Order of two Bloch levels at Γ in a face-centred cubic lattice with space group Fd3̄m

A particle in the infinite continuum has H = −∇² + V, with

V = −2 C₁ − 2.5 C₂
C₁ = cos(3x + y + z) + cos(3x + y − z) + cos(3x − y + z) − cos(3x − y − z) + cyclic
C₂ = cos 4x + cos 4y + cos 4z

Lengths are in units of a/2π and energies of (2πħ/a)²/2m, for a cube of side a. Reciprocal vectors G = (h, j, l) have integer entries that are all even or all odd, and |G|² = h² + j² + l².

At Bloch vector k = (0, 0, 0), sector A is even under (x, y, z) → (−y + π/2, −x + π/2, z) and (x + π/2, y + π/2, −z), and odd under (x + π/2, −y, z + π/2). Sector B is even under (−z + π/2, y, −x + π/2) and (−x, y + π/2, z + π/2), and odd under (x + π/2, −y, z + π/2). Bound their lowest levels, E_A and E_B, and Δ = E_B − E_A. “+ cyclic” adds the two images, under x → y → z → x, of all the terms before it in its sum.

Bounds are rounded outwards (lower ones down, upper ones up), and each term in a sum's upper bound is rounded up. Percentages, and bounds on Δ for this V, come from the printed numbers.

Term by term V ≥ −(2×12 + 2.5×3) = −31.5, and subdividing the cell proves V ≥ v = −19.6.

Sector A has symmetrized waves of kinetic energy 3, 4, 8, …, of which twelve are needed.

function | kinetic energy t | mean square
f₁ = sin(x + y) sin z − cos(x − y) cos z | 3 | 1/2
f₂ = cos 2z | 4 | 1/2
f₃ = cos 2x cos 2y | 8 | 1/4
f₄ = cos(3x + y) cos z + sin(3x − y) sin z + cos(x + 3y) cos z − sin(x − 3y) sin z | 11 | 1
f₅ = sin(x + y) sin 3z + cos(x − y) cos 3z | 11 | 1/2
f₆ = sin 2x sin 2y cos 2z | 12 | 1/8
f₇ = cos 4x cos 2z + cos 4y cos 2z | 20 | 1/2
f₈ = sin 2x sin 4z + sin 2y sin 4z | 20 | 1/2
f₉ = sin 4x cos 2y sin 2z + cos 2x sin 4y sin 2z | 24 | 1/4
f₁₀ = cos 2x cos 2y cos 4z | 24 | 1/8
f₁₁ = sin(5x + y) sin z − cos(5x − y) cos z + sin(x + 5y) sin z − cos(x − 5y) cos z | 27 | 1
f₁₂ = sin(x + y) sin 5z − cos(x − y) cos 5z | 27 | 1/2

C₁f₁ = −f₂ − 2 f₃ + f₆ − f₇ + f₈ + f₉ − f₁₀
C₂f₁ = −(1/2) f₄ − (1/2) f₅ + (1/2) f₁₁ + (1/2) f₁₂
Vf₁ = 2 f₂ + 4 f₃ + 1.25 f₄ + 1.25 f₅ − 2 f₆ + 2 f₇ − 2 f₈ − 2 f₉ + 2 f₁₀ − 1.25 f₁₁ − 1.25 f₁₂

So f₁ has energy θ = 3, and squared couplings (after normalization) w₂ = 2² = 4, w₃ = 4²/2 = 8, w₄ = 1.25²×2 = 3.125, w₅ = 1.25² = 1.5625, w₆ = 2²/4 = 1, w₇ = 2² = 4, w₈ = 2² = 4, w₉ = 2²/2 = 2, w₁₀ = 2²/4 = 1, w₁₁ = 1.25²×2 = 3.125 and w₁₂ = 1.25² = 1.5625. W = V − v is nonnegative with mean 19.6 in f₁, so Cauchy–Schwarz gives W ≥ |Wf₁⟩⟨Wf₁|/⟨f₁, Wf₁⟩ (Aronszajn). This rank-one term lifts the lowest level of −∇² + v from −16.6 to at least E, for any E between that and the next level, −15.6, at which Σ w/(t + v − E) ≤ 19.6²/(E + 16.6) − 19.6. At E = −15.62 the left side is 4/0.02 + 8/4.02 + 4.6875/7.02 + 1/8.02 + 8/16.02 + 3/20.02 + 4.6875/23.02 ≤ 200.000 + 1.991 + 0.668 + 0.125 + 0.500 + 0.150 + 0.204 = 203.638 and the right is at least 372.4, so E_A ≥ −15.62. V averages −1.25 in f₂, so f₁ + u f₂ has energy (3 + 4 u + 2.75 u²)/(1 + u²), and u = −1.1 gives E_A ≤ 0.88.

Sector B starts at t = 3, 8, 11, …, of which ten are needed.

function | t | mean square
g₁ = cos(x + y) sin z + sin(x − y) cos z | 3 | 1/2
g₂ = sin(3x + y) cos z − cos(3x − y) sin z + cos(x + y) sin 3z − sin(x − y) cos 3z | 11 | 1
g₃ = sin(x + 3y) cos z + cos(x − 3y) sin z | 11 | 1/2
g₄ = cos 2x sin 2y cos 2z | 12 | 1/8
g₅ = sin 4y | 16 | 1/2
g₆ = sin 4x cos 2z + cos 2x sin 4z | 20 | 1/2
g₇ = cos 4x cos 2y sin 2z + sin 2x cos 2y cos 4z | 24 | 1/4
g₈ = sin 2x sin 4y sin 2z | 24 | 1/8
g₉ = cos(5x + y) sin z + sin(5x − y) cos z + cos(x + y) sin 5z + sin(x − y) cos 5z | 27 | 1
g₁₀ = cos(x + 5y) sin z + sin(x − 5y) cos z | 27 | 1/2

C₁g₁ = −g₄ − g₅ + g₆ + g₇ − g₈
C₂g₁ = −(1/2) g₂ + (1/2) g₃ + (1/2) g₉ + (1/2) g₁₀
Vg₁ = 1.25 g₂ − 1.25 g₃ + 2 g₄ + 2 g₅ − 2 g₆ − 2 g₇ + 2 g₈ − 1.25 g₉ − 1.25 g₁₀

Here θ = 3, and w₂ = 1.25²×2 = 3.125, w₃ = 1.25² = 1.5625, w₄ = 2²/4 = 1, w₅ = 2² = 4, w₆ = 2² = 4, w₇ = 2²/2 = 2, w₈ = 2²/4 = 1, w₉ = 1.25²×2 = 3.125 and w₁₀ = 1.25² = 1.5625. Now W has mean 19.6, and E = −11.61 lies between −16.6 and −11.6. The sum is 4.6875/3.01 + 1/4.01 + 4/8.01 + 4/12.01 + 3/16.01 + 4.6875/19.01 ≤ 1.558 + 0.250 + 0.500 + 0.334 + 0.188 + 0.247 = 3.077, against 19.6²/4.99 − 19.6 ≥ 57.385, so E_B ≥ −11.61. V averages 0 in g₂, so g₁ + u g₂ has energy (3 + 5 u + 22 u²)/(1 + 2 u²), and u = −0.15 gives E_B ≤ 2.63.

So far −12.49 ≤ Δ ≤ 18.25, which leaves the order open. Now let P project on a sector's n functions of least kinetic energy, listed above or not. Ritz's upper bound ignores the rest. Schur's lower bound keeps the couplings to them, but lowers V to −19.6 among them. Aronszajn's lowers W = V + 19.6 ≥ 0 to WP(PWP)⁻¹PW, and also bounds the second level, which Temple's inequality needs.

sector | n | Ritz (upper) | Schur | Aronszajn | Temple | (upper − best lower)/splitting | time
A | 1 | 3.00 | −15.87 | −15.62 | no bound | 403% | 4 ms
A | 3 | 0.06 | −10.59 | −9.31 | no bound | 203% | 5 ms
A | 8 | −1.69 | −5.51 | −4.68 | −27.23 | 65% | 5 ms
A | 19 | −2.94 | −3.28 | −3.23 | −4.30 | 6.3% | 6 ms
A | 42 | −3.127 | −3.140 | −3.139 | −3.235 | 0.26% | 10 ms
A | 94 | −3.136387 | −3.136470 | −3.136467 | −3.137858 | 0.0017% | 23 ms
B | 1 | 3.00 | −11.61 | −11.61 | no bound | 316% | 5 ms
B | 4 | 2.44 | −7.92 | −7.65 | no bound | 218% | 6 ms
B | 9 | 1.89 | −0.05 | 0.37 | −4.81 | 33% | 6 ms
B | 20 | 1.511 | 1.472 | 1.474 | 1.238 | 0.80% | 7 ms
B | 46 | 1.4875 | 1.4859 | 1.4859 | 1.4660 | 0.035% | 11 ms
B | 102 | 1.4863090 | 1.4863012 | 1.4863014 | 1.4861029 | 0.00016% | 25 ms

Hence 4.6226884 ≤ Δ ≤ 4.6227760, and A is lower. Among all the levels at this k (uncertified), E_A is shared by bands 2 to 4 and E_B is shared by bands 7 to 9.

First-order perturbation theory gives Δ = 0, missing the splitting. Second order gives 3 − 4/1 − 8/5 − 4.6875/8 − 1/9 − 8/17 − 3/21 − 4.6875/24 ≈ −4.106 for A, which is provably too low, by about 21% of |Δ|. For B it gives 3 − 4.6875/8 − 1/9 − 4/13 − 4/17 − 3/21 − 4.6875/24 ≈ 1.422, which is provably too low, by about 1.4% of |Δ|.

With λV in place of V, the two unrounded second-order sums predict Δ ≈ 5.5276 λ².

λ | predicted | certified Δ
−1 | 5.53 | [0.920, 0.921]
0.25 | 0.345 | [0.426, 0.427]
0.5 | 1.38 | [1.51, 1.52]
1 | 5.53 | [4.62, 4.63]
2 | 22.1 | [11.4, 11.5]
4 | 88.4 | [19.0, 19.1]